The third electron miniband of an InAs/InP superlattice with six layers in 29.5 nm

At zero in-plane momentum, an electron's envelope u(z) has H = −(d/dz) p (d/dz) + V, with p = (38.1/m) meV nm² for a relative mass m. These model layers repeat without end:

layer | material | d (nm) | V (meV) | m
1 | InP | 2.5 | 600 | 0.08
2 | InAs | 10 | 0 | 0.023
3 | InAs0.5P0.5 | 2 | 300 | 0.05
4 | InP | 3 | 600 | 0.08
5 | InAs | 10 | 0 | 0.023
6 | InAs0.5P0.5 | 2 | 300 | 0.05

Enclose miniband 3 for all Bloch vectors, in meV.

All bounds are rounded outwards (lower ones down, upper ones up). Widths, gaps and percentages come from the printed bounds.

A free (Neumann) cut lets u jump, so it can only lower the levels. A hard (Dirichlet) one forces u = 0, and can only raise them. Neither leaves any dependence on the Bloch vector. Cutting all six interfaces leaves boxes with levels V + p(jπ/d)², from j = 0 if free and j = 1 if hard. Here p ≈ 476.3, 1657, 762.0, 476.3, 1657, 762.0 and pπ²/d² ≈ 752.1, 163.5, 1880, 522.3, 163.5, 1880. Rounded outwards, the free levels start 0, 0, 163, 163 and the hard ones 164, 164, 654, 654.

Cutting through the middles of layers 1 and 4 leaves two wells.

between layers | lowest free levels ≥ | lowest hard levels ≤
1 and 4 | 59.4, 256.6, 548.1 | 65.1, 279.7
4 and 1 | 60.4, 258.7 | 64.1, 276.7, 633.0

Sorted, these put miniband 3 in [256.6, 276.7] and miniband 4 above 258.7, which doesn't separate them.

Each level is certified by a count. A layer's solution with end values u and w gives ⟨H − E⟩ = a(u² + w²) − 2buw, where q = √(|E − V|/p), a = pq cot qd and b = pq/sin qd (hyperbolic if E < V). Adding these forms gives an exact Schur complement, a cyclic matrix in which neighbouring interfaces couple by −b (the last by +b if u is antiperiodic). So the levels below E number Σ ⌊qd/π⌋, over layers with E > V, plus that matrix's negative pivots (Wittrick–Williams).

By Floquet theory the bottom of miniband 3 is the third periodic level. At E = 259.2, with p and q unrounded in the later columns:

layer | E − V | q | qd | a | b
1 | −340.8 | 0.8459 | 2.115 | 414.78 | 98.65
2 | 259.2 | 0.3956 | 3.956 | 618.73 | −901.22
3 | −40.8 | 0.2314 | 0.463 | 407.82 | 367.73
4 | −340.8 | 0.8459 | 2.538 | 407.94 | 64.09
5 | 259.2 | 0.3956 | 3.956 | 618.73 | −901.22
6 | −40.8 | 0.2314 | 0.463 | 407.82 | 367.73

From the interface before layer 1, the diagonal is 822.60, 1033.51, 1026.55, 815.76, 1026.67, 1026.55 and the corner entry −367.73. These rounded entries have pivots 823, 1022, 232, 232, 1009, 1.5, of the same signs as the exact ones, so the count is 2 + 0 = 2 and the bottom is above 259.2.

The top of miniband 3 is the third antiperiodic level. At E = 265.6:

layer | E − V | q | qd | a | b
1 | −334.4 | 0.8379 | 2.095 | 411.35 | 99.75
2 | 265.6 | 0.4004 | 4.004 | 568.05 | −873.30
3 | −34.4 | 0.2125 | 0.425 | 403.66 | 369.77
4 | −334.4 | 0.8379 | 2.514 | 404.34 | 65.04
5 | 265.6 | 0.4004 | 4.004 | 568.05 | −873.30
6 | −34.4 | 0.2125 | 0.425 | 403.66 | 369.77

From the interface before layer 1, the diagonal is 815.01, 979.40, 971.71, 808.00, 972.39, 971.71 and the corner entry 369.77. These rounded entries have pivots 815, 967, 183, 61.6, 904, −1.7, of the same signs as the exact ones, so the count is 2 + 1 = 3 and the top is below 265.6.

Bisecting on the same count gives the levels for each choice of cut:

cut at | bottom ≥ | top ≤ | excess over the last row's width | time
every interface | 163 | 654 | 7781% | –
every barrier | 256.6 | 276.7 | 223% | 0.2 s
middle of layer 1 only | 256.9 | 268.5 | 86% | 43 ms on average
middle of layer 2 only | 65 | 266 | 3126% | –
middle of layer 3 only | 240.0 | 267.0 | 333% | –
middle of layer 4 only | 258.19 | 265.74 | 21% | –
middle of layer 5 only | 65 | 269 | 3174% | –
middle of layer 6 only | 240.4 | 267.4 | 333% | –
no cut | 259.28 | 265.51 | – | 42 ms

The free cut in layer 1 loses about 2.4 at the bottom. Adding γu² just after it and subtracting γu² just before it changes nothing in the uncut crystal, but makes the bound 258.66 at γ = 64, 259.28 at γ = 130 and 255.16 at γ = 260 meV nm. These γ are chosen from the uncut crystal's edge state, as about half, once and twice its p(du/dz)/u ≈ 128 there.

With no cut, the bottom is also at most 259.29 and the top at least 265.50, so the width lies in [6.21, 6.23]. Miniband 2 ends in [63.64, 63.65], so the gap below lies in [195.63, 195.65]. Miniband 4 starts in [268.87, 268.88], so the gap above lies in [3.36, 3.38].